Rydberg blockade on a 49-site patch of the honeycomb lattice, at detuning Δ = 0.5

49 atoms sit on a triangular grid of spacing 1 (dots are empty):
   .   1   2   .   .   .   .   .   .
 .   3   .   4   5   .   6   .   .   .
   .   7   8   .   9  10   .   .   .
 .  11   .  12  13   .  14  15   .   .
   .  16  17   .  18  19   .  20  21
22  23   .  24  25   .  26  27   .  28
   .  29  30   .  31  32   .  33  34
 .  35   .  36  37   .  38  39   .   .
   .  40  41   .  42  43   .   .   .
 .  44   .  45  46   .  47   .   .   .
   .  48  49   .   .   .   .   .   .
A radius of 2.3 blockades 222 pairs. No such pair may be doubly excited. In units of half the Rabi frequency, H = −Σ σˣᵢ − Δk on the allowed configurations, where k counts excited atoms and Δ = 0.5. Bound the lowest energy E₀.

Bounds, including those on Hψ/ψ, ⟨k⟩ and the cliques' levels, are rounded outwards (lower ones down, upper ones up). Widths come from the printed bounds.

Keeping the blockade only inside the cliques {1,2,3,4,7,8}, {5,6}, {9,10,13,14,18,19}, {11,12,16,17}, {15}, {20,21,27,28,33,34}, {22,23,29,35}, {24,25,30,31,36,37}, {26,32,38,39}, {40,41,44,45,48,49}, {42,43,46,47} enlarges the space, which can only lower the energy. Each clique is then a superatom whose drive grows as √size, with lowest level −(0.5 + √(0.25 + 4×6))/2 > −2.713, −(0.5 + √(0.25 + 4×4))/2 > −2.266, −(0.5 + √(0.25 + 4×2))/2 > −1.687 and −(0.5 + √(0.25 + 4×1))/2 > −1.281, so E₀ ≥ −5×2.713 − 4×2.266 − 1.687 − 1.281 = −25.597. Keeping it inside the larger parts {1…24} and {25…49}, with 1988 and 2192 states, certified diagonalization gives E₀ ≥ −10.750 − 10.793 = −21.543.

Off-diagonal elements are ≤ 0, so E₀ ≥ min Hψ/ψ for any ψ > 0 (Barta). The N(k) configurations with k excitations leave at most F(k) atoms free to be excited. Take ψ = 0.5ᵏ. Then Hψ/ψ (last column) is lowest for an excited set that leaves the most free:
k | N | such a set | F | −k/0.5 − 0.5k − 0.5F ≥
0 | 1 | {} | 49 | −24.5
1 | 49 | {1} | 43 | −24
2 | 954 | {1,5} | 37 | −23.5
3 | 9573 | {1,5,11} | 32 | −23.5
4 | 53,784 | {1,5,15,28} | 27 | −23.5
5 | 172,422 | {1,5,11,15,28} | 22 | −23.5
6 | 307,921 | {1,5,11,15,18,28} | 17 | −23.5
7 | 285,152 | {1,5,11,15,18,28,39} | 13 | −24
8 | 118,866 | {1,5,11,14,21,24,32,47} | 7 | −23.5
9 | 17,603 | {1,5,11,15,28,35,39,46,48} | 4 | −24.5
10 | 542 | {1,5,11,14,21,24,32,35,45,47} | 0 | −25
So this ψ gives E₀ ≥ −25.00. From above, ψ = 0.45ᵏ weights the rows by N×0.2025ᵏ, mostly k = 1 (3.3%), k = 2 (12.9%), k = 3 (26.1%), k = 4 (29.7%), k = 5 (19.3%), k = 6 (7.0%) and k = 7 (1.3%). The unrounded weights give ⟨k⟩ ≥ 3.746, so E₀ ≤ −(0.5 + 2/0.45)⟨k⟩ ≤ −18.52.

Now let ψ be any function of k. Barta gives E₀ ≥ −23.59 if every ratio r(k) = ψ(k+1)/ψ(k) has F(k)r(k) ≤ 23.59 − 0.5k − k/r(k−1). Rounding each down:
  r(0) = 23.59/49 → 0.48142
  r(1) = (23.59 − 0.5 − 1/0.48142)/43 → 0.48867
  r(2) = (23.59 − 1 − 2/0.48867)/37 → 0.49992
  r(3) = (23.59 − 1.5 − 3/0.49992)/32 → 0.50278
  r(4) = (23.59 − 2 − 4/0.50278)/27 → 0.50497
  r(5) = (23.59 − 2.5 − 5/0.50497)/22 → 0.50856
  r(6) = (23.59 − 3 − 6/0.50856)/17 → 0.51717
  r(7) = (23.59 − 3.5 − 7/0.51717)/13 → 0.50421
  r(8) = (23.59 − 4 − 8/0.50421)/7 → 0.53194
  r(9) = (23.59 − 4.5 − 9/0.53194)/4 → 0.54269
and finally 23.59 − 5 − 10/0.54269 ≈ 0.16 ≥ 0. This is a tridiagonal eigenproblem with squared off-diagonals (k+1)F(k) = 49, 86, 111, 128, 135, 132, 119, 104, 63, 40. Rayleigh's upper bound replaces F(k) by its mean (k+1)N(k+1)/N(k), giving 49, 77.9, 90.3, 89.9, 80.1, 64.3, 45.4, 26.7, 12.0, 3.08.

Barta's and Rayleigh's bounds, each optimized separately, with parameters counted after symmetry and widths relative to the 13.56 that driving provably gains below −5:
  ψ(k), from the two tridiagonal eigenvalues (10 parameters): [−23.59, −18.56], 37%
The larger parts do better from below, and narrow that to [−21.543, −18.56], 22%.

Elsewhere ψ(k) gives [−9.54, −8.64] at Δ = −4, [−21.08, −16.82] at Δ = 0, [−32.78, −25.44] at Δ = 2 and [−201.97, −200.15] at Δ = 20. For large Δ the ends approach −10Δ − 40/Δ and −10Δ − 3.08/Δ.